Bounds on LiHe₂H⁶⁺ (triangle with a tail, R = 1.25 bohr) carried over from other molecules

Two electrons move in the continuum around fixed nuclei: He(1), He(2) and Li form an equilateral triangle of side R, and H is a distance R beyond Li, on the line from the triangle's centre, where R = 1.25. In atomic units Ĥ = h₁ + h₂ + 1/r₁₂, with h = −∇²/2 − 2/r_He(1) − 2/r_He(2) − 3/r_Li − 1/r_H. Energies omit the nuclear repulsion, 3/1.25 + 4/1.25 + 2·6/1.25 + 2·2/2.415 ≈ 16.856. The point group is C2v, with He(1) at (0, 0.63, −0.70), He(2) at (0, −0.63, −0.70), Li at (0, 0, 0.39) and H at (0, 0, 1.64). How well do certified results for other charges and sizes bound the energy E of its lowest singlet and triplet, with no new integral?

Bounds are rounded outwards (lower ones down, upper ones up), with L/κ and its weighted sum rounded down and the cost of missing charge up. Percentages come from the printed numbers.

Let another molecule have the certified lower bound L, and fit on some of these centres when enlarged κ times. Scaling gives κT − ΣZ/r + 1/r₁₂ ≥ L/κ with its charges Z, where T is the kinetic energy. Averaging over equivalent placings shares those charges out. From a library of solved molecules of comparable charge and size, a linear program picks some, with weights w that use no more repulsion than Ĥ has (Σw ≤ 1), and leave a share t = 1 − Σwκ ≥ 0 of T. If charges totalling z are missing once w is rounded down, they and tT are bounded like a hydrogenic atom, which costs z²/t for singlets and 5z²/(8t) for triplets. Then E is at least Σ wL/κ less that cost. Each row names a molecule, its charges and the centres that it is put on, and κ is the first two centres' distance here over that in the molecule (rounded up if irrational).

singlets of diatomics | L | κ | Z at He(1) | Z at Li | Z at H | L/κ | w
Li₂⁴⁺ (3, 3) on He(1), Li | −11.539 | 1.25/2 = 0.625 | 1.5 | 3 | 0 | −18.463 | 0.146
Li₂⁴⁺ (3, 3) on He(1), H | −10.670 | 2.414815/3 ≈ 0.80494 | 1.5 | 0 | 3 | −13.256 | 0.333
B₂⁸⁺ (5, 5) on He(1), Li | −34.558 | 1.25/1 = 1.25 | 2.5 | 5 | 0 | −27.647 | 0.512
weighted sum |  | 0.99929502 | 1.9985 | 2.998 | 0.999 | −21.2652 | 0.991

With z = 2·0.0015 + 0.002 + 0.001 and t = 0.00070498, E ≥ −21.2652 − 0.0511 = −21.3163.

singlets of up to three centres | L | κ | Z at He(1) | Z at Li | Z at H | L/κ | w
He₃⁴⁺ (2, 2, 2) on He(1), Li, H | −9.668 | 1.25/1.25 = 1 | 1 | 2 | 2 | −9.668 | 1/6
LiHe₂⁵⁺ (2, 3, 2) on He(1), Li, H | −15.460 | 1.25/1 = 1.25 | 1 | 3 | 2 | −12.368 | 1/6
BeHe₂⁶⁺ (2, 4, 2) on He(1), Li, H | −21.740 | 1.25/1 = 1.25 | 1 | 4 | 2 | −17.392 | 1/6
Li₃⁷⁺ (3, 3, 3) on He(1), He(2), Li | −17.318 | 1.25/1.5 = 5/6 | 3 | 3 | 0 | −20.782 | 0.5
weighted sum |  | 1 | 2 | 3 | 1 | −16.9624 | 1

No charge is missing, so E ≥ −16.9624.

singlets of up to four centres | L | κ | Z at He(1) | Z at Li | Z at H | L/κ | w
Li₃⁷⁺ (3, 3, 3) on He(1), He(2), Li | −17.318 | 1.25/1.5 = 5/6 | 3 | 3 | 0 | −20.782 | 0.3
BeHe₂⁶⁺ (4, 2, 2) on Li, He(1), He(2) | −22.048 | 1.25/1 = 1.25 | 2 | 4 | 0 | −17.639 | 0.2
LiHeH₂⁵⁺ (1, 1, 3, 2) on He(1), He(2), Li, H | −13.755 | 1.25/1.25 = 1 | 1 | 3 | 2 | −13.755 | 0.3
He₄⁶⁺ (2, 2, 2, 2) on He(1), He(2), Li, H | −13.110 | 1.25/1.25 = 1 | 2 | 2 | 2 | −13.110 | 0.2
weighted sum |  | 1 | 2 | 3 | 1 | −16.5109 | 1

No charge is missing, so E ≥ −16.5109. From above, the library's best singlet trial function for this shape, that of HeH₃³⁺ (1, 1, 2, 1) on He(1), He(2), Li, H, with κ = 5/6, has T ≤ 3.122, 1/r₁₂ ≤ 0.976 and Σ1/r ≥ 1.487 at He(1)/He(2), 3.403 at Li and 1.260 at H, so E ≤ 3.122/(5/6)² + (0.976 − 4·1.487 − 3·3.403 − 1.260)/(5/6) ≤ −15.233.

triplets of diatomics | L | κ | Z at He(1) | Z at Li | Z at H | L/κ | w
Li₂⁴⁺ (3, 3) on He(1), H | −10.670 | 2.414815/3 ≈ 0.80494 | 1.5 | 0 | 3 | −13.256 | 0.105
Be₂⁶⁺ (4, 4) on He(1), H | −18.805 | 2.414815/2.5 ≈ 0.96593 | 2 | 0 | 4 | −19.469 | 0.17
B₂⁸⁺ (5, 5) on He(1), Li | −34.001 | 1.25/1 = 1.25 | 2.5 | 5 | 0 | −27.201 | 0.6
weighted sum |  | 0.9987268 | 1.9975 | 3 | 0.995 | −21.0223 | 0.875

With z = 2·0.0025 + 0.005 and t = 0.0012732, E ≥ −21.0223 − 0.0491 = −21.0714.

triplets of up to three centres | L | κ | Z at He(1) | Z at Li | Z at H | L/κ | w
He₃⁴⁺ (2, 2, 2) on He(1), Li, H | −9.062 | 1.25/1.25 = 1 | 1 | 2 | 2 | −9.062 | 0.25
BeHe₂⁶⁺ (2, 4, 2) on He(1), Li, H | −17.891 | 1.25/1 = 1.25 | 1 | 4 | 2 | −14.313 | 0.25
He₃⁴⁺ (2, 2, 2) on He(1), He(2), Li | −7.643 | 1.25/2 = 0.625 | 2 | 2 | 0 | −12.229 | 0.04
Li₃⁷⁺ (3, 3, 3) on He(1), He(2), Li | −16.639 | 1.25/1.5 = 5/6 | 3 | 3 | 0 | −19.967 | 0.42
Be₃¹⁰⁺ (4, 4, 4) on He(1), He(2), Li | −35.182 | 1.25/0.8 = 1.5625 | 4 | 4 | 0 | −22.517 | 0.04
weighted sum |  | 1 | 2 | 3 | 1 | −15.6198 | 1

No charge is missing, so E ≥ −15.6198.

triplets of up to four centres | L | κ | Z at He(1) | Z at Li | Z at H | L/κ | w
Be₃¹⁰⁺ (4, 4, 4) on He(1), He(2), Li | −35.182 | 1.25/0.8 = 1.5625 | 4 | 4 | 0 | −22.517 | 0.148
Be₃¹⁰⁺ (4, 4, 4) on He(1), He(2), Li | −28.469 | 1.25/1.25 = 1 | 4 | 4 | 0 | −28.469 | 0.101
LiH₃⁴⁺ (1, 1, 3, 1) on He(1), He(2), Li, H | −9.258 | 1.25/1.5 = 5/6 | 1 | 3 | 1 | −11.110 | 0.5
He₄⁶⁺ (2, 2, 2, 2) on He(1), He(2), Li, H | −12.213 | 1.25/1.25 = 1 | 2 | 2 | 2 | −12.213 | 0.25
weighted sum |  | 11987/12000 | 1.996 | 2.996 | 1 | −14.8162 | 0.999

With z = 2·0.004 + 0.004 and t = 13/12000, E ≥ −14.8162 − 0.0831 = −14.8993. From above, the library's best triplet trial function for this shape, that of LiH₃⁴⁺ (1, 1, 3, 1) on He(1), He(2), Li, H, with κ = 5/6, has T ≤ 5.942, 1/r₁₂ ≤ 0.687 and Σ1/r ≥ 1.721 at He(1)/He(2), 3.767 at Li and 1.141 at H, so E ≤ 5.942/(5/6)² + (0.687 − 4·1.721 − 3·3.767 − 1.141)/(5/6) ≤ −13.810.

Solving this system directly shows the losses. In brackets is each bound's distance from the direct upper bound, relative to the ionization energy (the ion's ground energy, from a separate trial function, less this level's upper bound: −8.630 + 15.696 = 7.066 for ¹A₁, −8.630 + 14.237 = 5.607 for ³A₁):

spin | direct enclosure | direct, without electron repulsion | carried lower bounds | carried upper bound
singlet | [−15.6962054, −15.6961381] | −17.264 (22%) | −21.3163 (80%), −16.9624 (18%), −16.5109 (12%) | −15.233 (6.6%)
triplet | [−14.2377496, −14.2376820] | −15.061 (15%) | −21.0714 (122%), −15.6198 (25%), −14.8993 (12%) | −13.810 (7.6%)

The carried bounds alone put the triplet at least 0.3337 above the singlet.